Two electrons on a 3-sphere, between two solvable couplings

Two electrons on the surface of a 3-sphere in ℝ⁴ have H = −½(∇₁² + ∇₂²) + V, with V = 15/r along the chord r, for unit radius. For a radius of 15 bohr the energy is E/225 hartree. E is the lowest level of symmetry ¹Fᵉ, whose states are functions of r times (ζ₁z₂ − ζ₂z₁)(ζ₁² − ζ₂²), with ζ = x + iy.

Bounds are rounded outwards (lower ones down, upper ones up), and λ's fraction of the way between the solvable couplings is rounded down. Relative errors come from the printed numbers.

Write the state as f(r) times the free state with orbital momenta 1 and 3. On f, H = 9 + K + V, and means ⟨…⟩ have the weight r⁶(4 − r²)^(5/2) on [0, 2]. Here Krᵏ = ¼k(k + 12) rᵏ − k(k + 5) rᵏ⁻². With V = λ/r and ε = E − 9, f = Σcₖrᵏ needs k(k + 5)cₖ = λcₖ₋₁ + [¼(k − 2)(k + 10) − ε]cₖ₋₂, with c₀ = 1.

To end at degree 2 the series needs ε = 7, and then c₁ = (1/6)λ, c₂ = −1/2 + (1/84)λ² and c₃ = −(3/64)λ + (1/2016)λ³. The largest zero of c₃, λ² = 189/2, λ ≈ 9.72111, gives the nodeless ground state f ≈ 1 + 1.620r + 0.6250r².

To end at degree 3 the series needs ε = 45/4, and then c₁ = (1/6)λ, c₂ = −45/56 + (1/84)λ², c₃ = −(359/4032)λ + (1/2016)λ³ and c₄ = 85/896 − (563/145152)λ² + (1/72576)λ⁴. The largest zero of c₄, λ² = 563/4 + √(206809/16), λ ≈ 15.9512, gives likewise f ≈ 1 + 2.659r + 2.225r² + 0.5930r³.

ε(λ) is concave, being a minimum of linear functions, and λ = 15 lies at least 0.84732 of the way from 9.72111 to 15.9512, so ε ≥ 7 + 0.84732 × 17/4 ≥ 10.6011. The two exact states, used as trial states, give the tangents 7 + 5.27889 × 0.69411 ≤ 10.6642 and 45/4 − 0.9512 × 0.67151 ≤ 10.6113, whose slopes are their means of 1/r.

At λ = 15 itself, take ε = 10.5, the best from a scan, and stop at degree 3, working with exact coefficients and rounding only for display:
f ≈ 1 + 2.5r + (27/14)r² + 0.45015r³
(K + V − 10.5)f ≈ 0.002232r² + 0.3376r³.
Both are positive, so Barta gives ε ≥ 10.5.
With 13.53 and degree 2:
f ≈ 1 + 2.5r + 1.7121r²
(K + V − 13.53)f ≈ −0.01786r − 11.18r².
Their signs differ everywhere, so the mean energy is lower and ε ≤ 13.53.

⟨Krᵏ⟩ = 0 and ⟨r⟩ = μ = (65536/15015)/π ≈ 1.389328 give ⟨r²⟩ = 2, ⟨r³⟩ = (32/15)μ, ⟨r⁴⟩ = 9/2, ⟨r⁵⟩ = (256/51)μ and ⟨r⁶⟩ = 11. So Barta's unrounded f has ⟨f²⟩ ≈ 100.61, mean 10.5 + 0.1099126 and variance 0.000485. The series ends at degree 4 with one change of sign at λ ≈ 11.25, where the second level is therefore at least 16, and it rises with λ, so Temple subtracts 0.000485/(16 − 10.6099126).

Against the estimate ε ≈ 10.60985403 from 14 powers:
method | ε | relative error
chord | ≥ 10.6011 | 0.083%
series of degree 3 | ≥ 10.5 | 1.0%
Temple | ≥ 10.609822 | 0.00030%
better tangent | ≤ 10.6113 | 0.014%
series of degree 2 | ≤ 13.53 | 28%
mean of Barta's f | ≤ 10.609913 | 0.00056%
Hence 19.609822 ≤ E ≤ 19.609913.